Density-matrix conditions for a C₈H₈ hydrocarbon with one square in the Pariser–Parr–Pople model

The molecule is C₈H₈, with the SMILES C=CC1=CC(=C)C1=C. Its eight carbons, numbered in that order, have one π orbital each, and the eight bonds are 1–2–3–4–5–6, 7–8, 3–7 and 5–7. The Hamiltonian is H = −t Σ hᵢⱼ + U Σ nᵢ↑nᵢ↓ + Σ Vᵢⱼ(nᵢ − 1)(nⱼ − 1), where hᵢⱼ = Σσ (c†ᵢσ cⱼσ + h.c.) hops along a bond. Here t = 2.4 eV and U = 11.13 eV. The geometry is idealized as flat, with bonds of 1.4 Å, regular rings, radial bonds from the rings and 120° angles in the chains; 1–2–3–7 is trans. The last sum has each pair of atoms once. At r Å apart, Vᵢⱼ is the Mataga–Nishimoto form U/(1 + Ur/14.4) rounded to 0.01 eV, which at the shortest distances gives 5.35 eV at 1.40 Å, 4.40 eV at 1.98 Å and 3.87 eV at 2.425 Å.

We bound E₀, the lowest energy of this finite lattice model with eight π electrons and any spin, by minimizing ⟨H⟩ under conditions that every two-electron density matrix obeys. The dual solutions are verified in interval arithmetic.

Bounds are rounded outwards (lower ones down, upper ones up). Gaps, gains and their percentages come from the printed numbers.

The Hückel levels are ±5.655, ±3.100, ±1.858 and ±1.019 eV, so eight free electrons close a shell below a gap of 2.038 eV. The best determinant found, which breaks spin symmetry with |n↑ − n↓| up to 0.72, gives E₀ ≤ −12.134 eV and a Lanczos vector of spin 0 over 4900 determinants gives E₀ ≤ −13.961 eV, a correlation energy of 1.827 eV.

Averaged over spin rotations, the one- and two-electron density matrices have 1108 distinct entries, which fix ⟨H⟩ and are tied by ⟨Σnᵢ⟩ = 8 and ⟨c†c(Σnᵢ − 8)⟩ = 0. Condition D asks for ⟨A†A⟩ ≥ 0 for every combination A of products cc, which gives blocks of 36 singlet and 28 triplet pairs. Alone, it lets all 28 electron pairs take the ground state of two electrons with the one-body terms divided by 7, after the products of charges are expanded. That energy is at least −5.8284 eV for a singlet and −5.8215 eV for a triplet, so E₀ ≥ 108.67 + 28×(−5.8284) = −54.5252 eV. This puts 4.65 electrons in one orbital.

Q does the same for c†c†, and G for c†c less a constant, with 64 charge and 64 spin operators. T1 and T2 ask for ⟨A†A + AA†⟩ ≥ 0 with A made of ccc or of c†cc, in which three-electron terms cancel. Here their terms lie on at most two atoms or on one of the 11 connected triples.

conditions | largest block | seconds | E₀ ≥ | gap/correlation energy
DQ | 36 | 1.3 | −24.181 | 559%
DG | 64 | 3.1 | −14.335 | 20%
DQG | 64 | 3.7 | −14.264 | 17%
DQG + T1 | 78 | 4.9 | −14.171 | 11%
DQG + T2 terms within a bond | 64 | 4.2 | −14.264 | 17%
DQG + T2 terms on any two atoms | 176 | 6.6 | −14.114 | 8.4%
DQG + T1 + T2 | 242 | 15 | −14.058 | 5.3%

The optima found violate the missing conditions by these lowest eigenvalues, for A with a unit vector of coefficients over distinct products of spin orbitals.

optimum | Q (singlet, triplet) | G (charge, spin) | T1 (spin ½, 3/2) | T2 (spin ½, 3/2)
D | −2.9, −2.9 | −12, −14 | −2.9, −1.1 | −10, −10
DQ | imposed | −3.0, −2.0 | −0.50, −0.50 | −3.0, −0.99
DG | −0.039, −0.0062 | imposed | −0.023, −0.0067 | −0.034, −0.016
DQG | imposed | imposed | −0.0075, −0.0059 | −0.029, −0.015
DQG + T1 | imposed | imposed | imposed | −0.026, −0.011

A most violated T2 operator at the DQG optimum has 1%, 92% and 7% of its weight on one, two and three atoms. Of the 0.206 eV that T1 and T2 gain together, T1 alone brings 45% and T2 within bonds 0%. Taking one block out of DQG lowers its unrounded bound (in eV) by 4.818 for G's charge block, 0.384 for G's spin block, 0.065 for D's singlets, 0.065 for Q's singlets, 0.002 for D's triplets and 0.002 for Q's triplets. Some of the uncertified optimal moments compare with the trial state's as follows.

moment | DQ | DQG | all five | trial state
⟨n₁↑n₁↓⟩ | 0.000 | 0.111 | 0.115 | 0.118
⟨n₂↑n₂↓⟩ | 0.000 | 0.141 | 0.147 | 0.147
⟨n₃↑n₃↓⟩ | 0.000 | 0.140 | 0.155 | 0.158
⟨n₄↑n₄↓⟩ | 0.000 | 0.120 | 0.130 | 0.136
⟨n₅↑n₅↓⟩ | 0.000 | 0.148 | 0.156 | 0.158
⟨h₁₂⟩ | 0.000 | 1.494 | 1.531 | 1.558
⟨h₂₃⟩ | 0.000 | 0.850 | 0.809 | 0.773
⟨h₃₄⟩ | 0.000 | 1.186 | 1.248 | 1.284
⟨h₃₇⟩ | 0.000 | 0.665 | 0.649 | 0.637
⟨h₄₅⟩ | 0.000 | 0.776 | 0.746 | 0.731
⟨S₁·S₂⟩ | 0.000 | −0.461 | −0.465 | −0.475
⟨S₂·S₃⟩ | 0.000 | −0.174 | −0.144 | −0.125
⟨S₃·S₄⟩ | 0.000 | −0.298 | −0.330 | −0.341
⟨S₃·S₇⟩ | 0.000 | −0.101 | −0.098 | −0.090
natural occupation 3 | 1.000 | 1.808 | 1.807 | 1.819
natural occupation 4 | 1.000 | 1.679 | 1.697 | 1.724
natural occupation 5 | 1.000 | 0.320 | 0.303 | 0.276
natural occupation 6 | 1.000 | 0.192 | 0.193 | 0.181

As the electron number N varies, the first three rungs give these lower bounds.

N | best determinant | trial spin | E₀ ≤ | DQ | DG | DQG | last gap/correlation energy
6 | −11.800 | 0 | −13.133 | −16.763 | −13.809 | −13.608 | 36%
7 | −14.100 | 1/2 | −15.724 | −22.253 | −16.567 | −16.390 | 41%
8 | −12.134 | 0 | −13.961 | −24.181 | −14.335 | −14.264 | 17%
9 | −2.970 | 1/2 | −4.594 | −11.123 | −5.994 | −5.260 | 41%
10 | 10.460 | 0 | 9.127 | 5.497 | 7.344 | 8.652 | 36%